Six particles with a power-law potential in two dimensions: the lowest level of each permutation symmetry

Six particles of equal mass move in the two-dimensional continuum at zero total momentum, with H = Σpᵢ²/2m + Σv(rᵢⱼ) over 15 pairs and v(r) = √r. Units are ħ = m = 1. Functions of their positions are sorted by Young diagrams, from the symmetric [6] to the antisymmetric [1,1,1,1,1,1]. Bound the bottom E of the spectrum for each diagram. Which orderings follow?

Bounds and ranges are rounded outwards (lower ends down, upper ends up). Gaps come from the printed numbers.

Pairs. At zero total momentum H is the sum over pairs of ap² + v with a = 2/6 (Hall–Post), so an even pair is above that operator's lowest even level, and an odd pair above its lowest odd one. These are at least 1.216 and 1.674. On average, even pairs outnumber odd ones by the diagram's content, Σ(column − row).
Stars. H is also half the sum, over each choice of a central particle, of the others moving independently around it in ap² + v with a = 1/5 (Lévy-Leblond). They must fill its levels as if each column of the diagram were one kind of fermion. Let Fₙ be the sum of the lowest n states; labels such as 1p count the levels within a partial wave. A column of length n then contributes [(6 − n)Fₙ + nFₙ₋₁]/2. The lowest states are at or above 1.098 (1s), 1.512 (1p ×2), 1.726 (2s) and 1.803 (1d ×2).
diagram | content | even, odd pairs | pairs: E ≥
[6] | 15 | 15, 0 | 18.24
[5,1] | 9 | 12, 3 | 19.61
[4,2] | 5 | 10, 5 | 20.53
[4,1,1] | 3 | 9, 6 | 20.98
[3,3] | 3 | 9, 6 | 20.98
[3,2,1] | 0 | 7.5, 7.5 | 21.67
[3,1,1,1] | −3 | 6, 9 | 22.36
[2,2,2] | −3 | 6, 9 | 22.36
[2,2,1,1] | −5 | 5, 10 | 22.82
[2,1,1,1,1] | −9 | 3, 12 | 23.73
[1,1,1,1,1,1] | −15 | 0, 15 | 25.11
Stars beat pairs for none of these; for [1,1,1,1,1,1] they give 3 F₅ ≥ 22.95.

Upper bounds come from one determinant for each column, a product that has exactly that symmetry because the columns fill nested sets of oscillator orbitals, the lowest being exp(−r²/2s), filled in the order x, y, xx, xy, …. With Q quanta, their internal kinetic energy is (Q + 5)/2s, and their potential energy is a sum of Talmi integrals Iₖ, the means of v in the densities r²ᵏ exp(−r²/2s). As v is concave in r², any tangent α + λr² lies above it, and that solvable problem bounds E from the same side (envelope theory). The gap to the best lower bound is relative to the trial state's kinetic energy.
diagram | Q | ⟨V⟩ | s | E ≤ | envelope: E ≤ | gap
[6] | 0 | 15I₀ | 0.681 | 18.36 | 19.87 | 3.3%
[5,1] | 1 | 12I₀ + 3I₁ | 0.758 | 19.80 | 21.37 | 4.8%
[4,2] | 2 | (39/4)I₀ + (9/2)I₁ + (3/4)I₂ | 0.829 | 21.13 | 22.73 | 14%
[4,1,1] | 2 | 9I₀ + 6I₁ | 0.826 | 21.20 | 22.73 | 5.2%
[3,3] | 3 | (33/4)I₀ + (9/2)I₁ + (9/4)I₂ | 0.896 | 22.34 | 23.97 | 30%
[3,2,1] | 3 | 7I₀ + 7I₁ + I₂ | 0.891 | 22.46 | 23.97 | 18%
[3,1,1,1] | 4 | (23/4)I₀ + (35/4)I₁ − (7/4)I₂ + (9/4)I₃ | 0.956 | 23.53 | 25.13 | 25%
[2,2,2] | 4 | 5I₀ + 8I₁ + 2I₂ | 0.95 | 23.70 | 25.13 | 28%
[2,2,1,1] | 5 | (69/16)I₀ + (153/16)I₁ − (33/16)I₂ + (51/16)I₃ | 1.01 | 24.65 | 26.21 | 37%
[2,1,1,1,1] | 6 | (21/8)I₀ + (93/8)I₁ − (33/8)I₂ + (39/8)I₃ | 1.07 | 25.74 | 27.23 | 39%
[1,1,1,1,1,1] | 8 | 15I₁ − 9I₂ + 9I₃ | 1.17 | 27.76 | 29.11 | 48%

What follows. The bounds order 44 of the 55 pairs of diagrams, through chains of these steps: [6] is below [5,1]; [5,1] is below [4,2], [4,1,1] and [3,3]; [4,2] and [4,1,1] are below [3,2,1], [3,1,1,1] and [2,2,2]; [3,3] is below [3,1,1,1], [2,2,2] and [2,2,1,1]; [3,2,1] is below [2,2,1,1] and [2,1,1,1,1]; [3,1,1,1] and [2,2,2] are below [2,1,1,1,1] and [1,1,1,1,1,1]; and more. The step from [6] to [5,1] costs between 1.25 and 1.56.